A two-electron InAs quantum dot in a magnetic field

Two electrons move in a continuous plane with ħω₀ = 5 meV of parabolic confinement and a perpendicular field of 2 T. InAs is modelled by one band with m* = 0.023, dielectric constant 15.2 and |g*| = 15, taking 1 hartree = 27211.4 meV and μ_B = 0.057884 meV/T as exact. Is the ground state a singlet or a triplet?

Bounds on ε, on energies and on the fields at which levels change order are rounded outwards (lower ones down, upper ones up). Percentages come from the printed bounds.

In meV, ½ħω_c = 0.057884 × 2/0.023 = 5.033391, ħω = √(5² + 5.033391²) = 7.094718, and the effective hartree is 27211.4 × 0.023/15.2² = 2.708891. So the relative motion is p² + r²/4 + λ/r with λ = √(2.708891/7.094718) = 0.6179142. If λ/r raises its lowest level of angular momentum m by ε, the energy is 7.094718(2 + m + ε) − 5.033391m, less 15 × 0.057884 × 2 = 1.73652 for the triplets of odd m. Only m ≥ 0 can win.

In the free state, Bazley gives ε ≥ min(λ/⟨r⟩, 2), and first order ε ≤ λ⟨r⟩/(2m + 1). The tangent 1/r ≥ 3/2a − r²/2a³ leaves an oscillator.
m | ⟨r⟩ | Bazley | a | tangent | first order
0 | √(π/2) | 0.493 | 1.6 | 0.5793 + 1(√0.6983 − 1), so 0.414 | 0.775
1 | (3/2)√(π/2) | 0.328 | 2.1 | 0.4414 + 2(√0.8666 − 1), so 0.303 | 0.388
2 | (15/8)√(π/2) | 0.262 | 2.5 | 0.3707 + 3(√0.9209 − 1), so 0.249 | 0.291

Now let f be that state times n powers of r. Rayleigh–Ritz gives upper bounds, and the inner projection λ/r ≥ λ|g⟩⟨g|r|g⟩⁻¹⟨g|, on the functions g = (free Hamiltonian − energy)f, gives lower ones.
m | at λ = 0 | simple bounds | n = 8
0 | 14.189 | [17.687, 19.688] | [18.91590, 18.91591]
1 | 14.514 | [16.841, 17.267] | [17.17718, 17.17719]
2 | 18.312 | [20.170, 20.377] | [20.34305, 20.34306]
The tangent at a = 2.9 puts m = 3 above 20.176 even with the Zeeman term, and rises by about 1.9 for each further m. So the ground state is the m = 1 triplet, with the m = 0 singlet 1.73871 to 1.73873 meV higher. The simple bounds already decide among the listed m.

The first five m have these energies at other fields, where a higher m may lie lower.
B (T) | ħω | λ | m = 0 | m = 1 | m = 2 | m = 3 | m = 4
0 | √(25 + 0²) = 5.000 | 0.7361 | [13.871, 13.872] | [17.222, 17.223] | [21.700, 21.701] | [26.426, 26.427] | [31.252, 31.253]
0.5 | √(25 + 1.258²) = 5.156 | 0.7248 | [14.252, 14.253] | [16.033, 16.034] | [19.834, 19.835] | [23.019, 23.020] | [27.174, 27.175]
1 | √(25 + 2.5167²) = 5.5977 | 0.6957 | [15.325, 15.326] | [15.764, 15.765] | [19.158, 19.159] | [21.080, 21.081] | [24.844, 24.845]
3 | √(25 + 7.550²) = 9.056 | 0.5469 | [23.533, 23.534] | [20.030, 20.031] | [23.420, 23.421] | [21.947, 21.948] | [25.821, 25.822]
4 | √(25 + 10.07²) = 11.24 | 0.4909 | [28.597, 28.598] | [23.553, 23.554] | [27.390, 27.391] | [24.673, 24.674] | [29.055, 29.056]
6 | √(25 + 15.100²) = 15.906 | 0.4127 | [39.221, 39.222] | [31.437, 31.438] | [36.480, 36.481] | [31.578, 31.579] | [37.278, 37.279]

These selected pairs of levels provably change order:
m | n | between (T) | width/upper end | time
0 and 1 | 2 | 1.176 and 1.190 | 1.2% | 0.32 s
0 and 1 | 3 | 1.18109 and 1.18181 | 0.061% | 0.29 s
0 and 1 | 4 | 1.18131 and 1.18138 | 0.0059% | 0.31 s
0 and 1 | 6 | 1.18133 and 1.18134 | 0.00085% | 0.26 s
1 and 3 | 8 | 6.39719 and 6.39720 | 0.00016% | 0.31 s